A Delsarte–Yudin test of the 2-element subsets of 6 objects with all antipodes as a ground state of 1/(r² + 1) on S⁴

N = 30 classical particles lie on the unit sphere in ℝ⁵, and r is the chord between two. The energy E sums 1/(r² + 1) over all 435 pairs, and E₀ is its minimum. The candidate is the vectors in ℝ⁶ with 2 entries 4 and 4 entries −2, normalized, in the hyperplane of zero sum, together with their negatives.

Bounds are rounded outwards (lower ones down, upper ones up). Unlike other decimals, differences from a bound (also as percentages) use its printed value, and shares of the slack are rounded so that they add up.

Each has squared length 48. Moving j of the positive entries, in C(2, j) C(4, j) ways, lowers the dot product by 36j, so the inner product of the unit vectors is 1 − (3/4)j. The negatives repeat each count with the opposite sign.

With t = x·y = 1 − r²/2, a pair has f(t) = 1/(3 − 2t). The zonal polynomials of S⁴ are P₁ = t, P₂ = (5t² − 1)/4, P₃ = (7t³ − 3t)/4, P₄ = (21t⁴ − 14t² + 1)/8, P₅ = (33t⁵ − 30t³ + 5t)/8, … Decimals are calculated from unrounded values, and then rounded.
t | partners n | f | P₂ | P₃ | P₄ | P₅
−1 | 1 | 1/5 | 1 | −1 | 1 | −1
−1/2 | 6 | 1/4 | 1/16 | 5/32 | −19/128 | 7/256
−1/4 | 8 | 2/7 | −11/64 | 41/256 | 53/2048 | −833/8192
1/4 | 8 | 2/5 | −11/64 | −41/256 | 53/2048 | 833/8192
1/2 | 6 | 1/2 | 1/16 | −5/32 | −19/128 | −7/256
So E/N = ½ Σ n f = 713/140. The candidate's structure factors S_k = 1 + Σ n P_k are S₁ = 0, S₂ = 0, S₃ = 0, S₄ = 81/128, S₅ = 0, so it's a 3-design. Any configuration's S_k are sums of squares, and for h = Σ c_k P_k,
2E/N = 30c₀ − h(1) + Σ n (f − h) + Σ_(k≥1) c_k S_k.
A bound needs h ≤ f and c₁, c₂, … ≥ 0.

In an ideal 4-design, the 29 partners would have Σt = −1, Σt² = 5, Σt³ = −1, Σt⁴ = 11/7. Radau quadrature puts them at −1 and the roots of 7t² − 1, that is at −1, −0.378, 0.378, with weights 1, 14, 14. Let h touch f nearby. The divided differences of f at −1, −1/3, −1/3, 1/3, 1/3 are
order 0: 1/5, 3/11, 3/11, 3/7, 3/7
order 1: 6/55, 18/121, 18/77, 18/49
order 2: 36/605, 108/847, 108/539
order 3: 216/4235, 648/5929
order 4: 1296/29645
Newton's products expand as
t + 1 = 1 + P₁
(t + 1)(t + 1/3) = 8/15 + (4/3) P₁ + (4/5) P₂
(t + 1)(t + 1/3)² = 4/9 + (76/63) P₁ + (4/3) P₂ + (4/7) P₃
(t + 1)(t + 1/3)²(t − 1/3) = 88/945 + (80/189) P₁ + (32/45) P₂ + (16/21) P₃ + (8/21) P₄
So h = 0.3675657 + (11142/41503) P₁ + (21744/148225) P₂ + (2592/41503) P₃ + (3456/207515) P₄. The slack f − h = (1296/29645)(t + 1)(t + 1/3)²(t − 1/3)²/(3/2 − t) is nonnegative on [−1, 1). Hence E₀/N ≥ (30c₀ − h(1))/2 ≈ (30 × 0.3675657 − 25549/29645)/2, and
5.08256 ≤ E₀/N ≤ 5.09286.

These bounds differ by 0.01030, which is 3.7% of the 0.280 saved over random positions. Of the slack, 6.2% comes from t = −1/2, 1.7% from t = −1/4, 4.0% from t = 1/4, 36.9% from t = 1/2 and 51.2% from S₄. The candidate is not a ground state: numerical descent reaches a verified E/N ≤ 5.08525, which is below the candidate's E/N by 0.00761, or 74% of the gap. So 5.08256 ≤ E₀/N ≤ 5.08525.

Lower degrees give 4.72 (degree 1, contacts at −0.034), 4.96 (degree 2, contacts at −1, 0.143) and 5.071 (degree 3, contacts at −0.5, 0.333).